An electron in an orthorhombic nanocrystal with 12 facets

In nm, the crystal is cut out by x ≤ 5, z ≤ 4 and x + y + z ≤ 8, with their images under all sign changes. Bound the lowest eigenvalue λ of the continuum −∇² with hard walls, and the confinement energy 38.1λ/m meV for an effective mass of m = 0.13 electron masses.

Bounds are rounded outwards (lower ones down, upper ones up). Gaps, percentages and energies in meV come from the printed bounds.

facet | copies | corners | area | distance from (0, 0, 0) | copies×area/distance
x = 5 | 2 | (5, 0, −3), (5, 3, 0), (5, 0, 3), (5, −3, 0) | 18 | 5 | 36/5
z = 4 | 2 | (0, −4, 4), (4, 0, 4), (0, 4, 4), (−4, 0, 4) | 32 | 4 | 16
x + y + z = 8 | 8 | (5, 3, 0), (0, 8, 0), (0, 4, 4), (4, 0, 4), (5, 0, 3) | 39√3/2 | 8√3/3 | 117/2

The volume is 60 + 256/3 + 416 = 1684/3, and a ball of that volume has a lower level (Faber–Krahn), so λ ≥ 0.3768. A trial state that is constant on scaled copies of the surface gives λ ≤ π²Σ(area/distance)/(3×volume) ≈ π²×81.700/(3×561.33), at most 0.4789.

The section at height z or −z has the area S = 110 − 20z for 0 ≤ z ≤ 3 and 128 − 32z + 2z² for 3 ≤ z ≤ 4. By Faber–Krahn in the plane it costs at least V = (2.4048255…)²π/S, so the lowest level of −f″ + Vf is a lower bound. With each slab's least V, integrate −f″ + Vf = 0.365f downwards from f(4) = 0:

down to z | largest S | V ≥ | −f′/f
3.75 | 36.13 | 0.502 | 4.01
3.5 | 40.50 | 0.448 | 2.01
3.25 | 45.13 | 0.402 | 1.35
3 | 50.00 | 0.363 | 1.01
2.75 | 55.00 | 0.330 | 0.797
2.5 | 60.00 | 0.302 | 0.652
2.25 | 65.00 | 0.279 | 0.542
2 | 70.00 | 0.259 | 0.454
1.75 | 75.00 | 0.242 | 0.380
1.5 | 80.00 | 0.227 | 0.315
1.25 | 85.00 | 0.213 | 0.257
1 | 90.00 | 0.201 | 0.202
0.75 | 95.00 | 0.191 | 0.151
0.5 | 100.0 | 0.181 | 0.101
0.25 | 105.0 | 0.173 | 0.052
0 | 110.0 | 0.165 | 0.0013

With no node and f still growing at the middle, λ ≥ 0.365. Among states even under x → −x, y → −y and z → −z, Liu's Crouzeix–Raviart bound (8896 faces) puts the first two levels above 0.388 and 0.999. Given the second, Lehmann–Goerisch turns each Ritz upper bound into a lower one, here with polynomials on 39 tetrahedra:

degree | functions | lower | upper | gap/upper | time
2 | 64 | 0.4053 | 0.4123 | 1.7% | 9 ms
3 | 201 | 0.40802 | 0.40829 | 0.066% | 20 ms
4 | 460 | 0.408121 | 0.408173 | 0.013% | 40 ms
6 | 1500 | 0.4081454 | 0.4081518 | 0.0016% | 0.2 s

With 0.4081454 ≤ λ ≤ 0.4081518, the energy is 119.617 to 119.620 meV, of which Faber–Krahn proves 92% and the slices 89%. The lowest level that is odd under x → −x lies in [0.79894, 0.79917], by the same method, so it is 114.53 to 114.61 meV higher. The lowest level that is odd under y → −y lies in [0.75369, 0.75382], by the same method, so it is 101.26 to 101.31 meV higher. The lowest level that is odd under z → −z lies in [0.93620, 0.93646], by the same method, so it is 154.75 to 154.84 meV higher.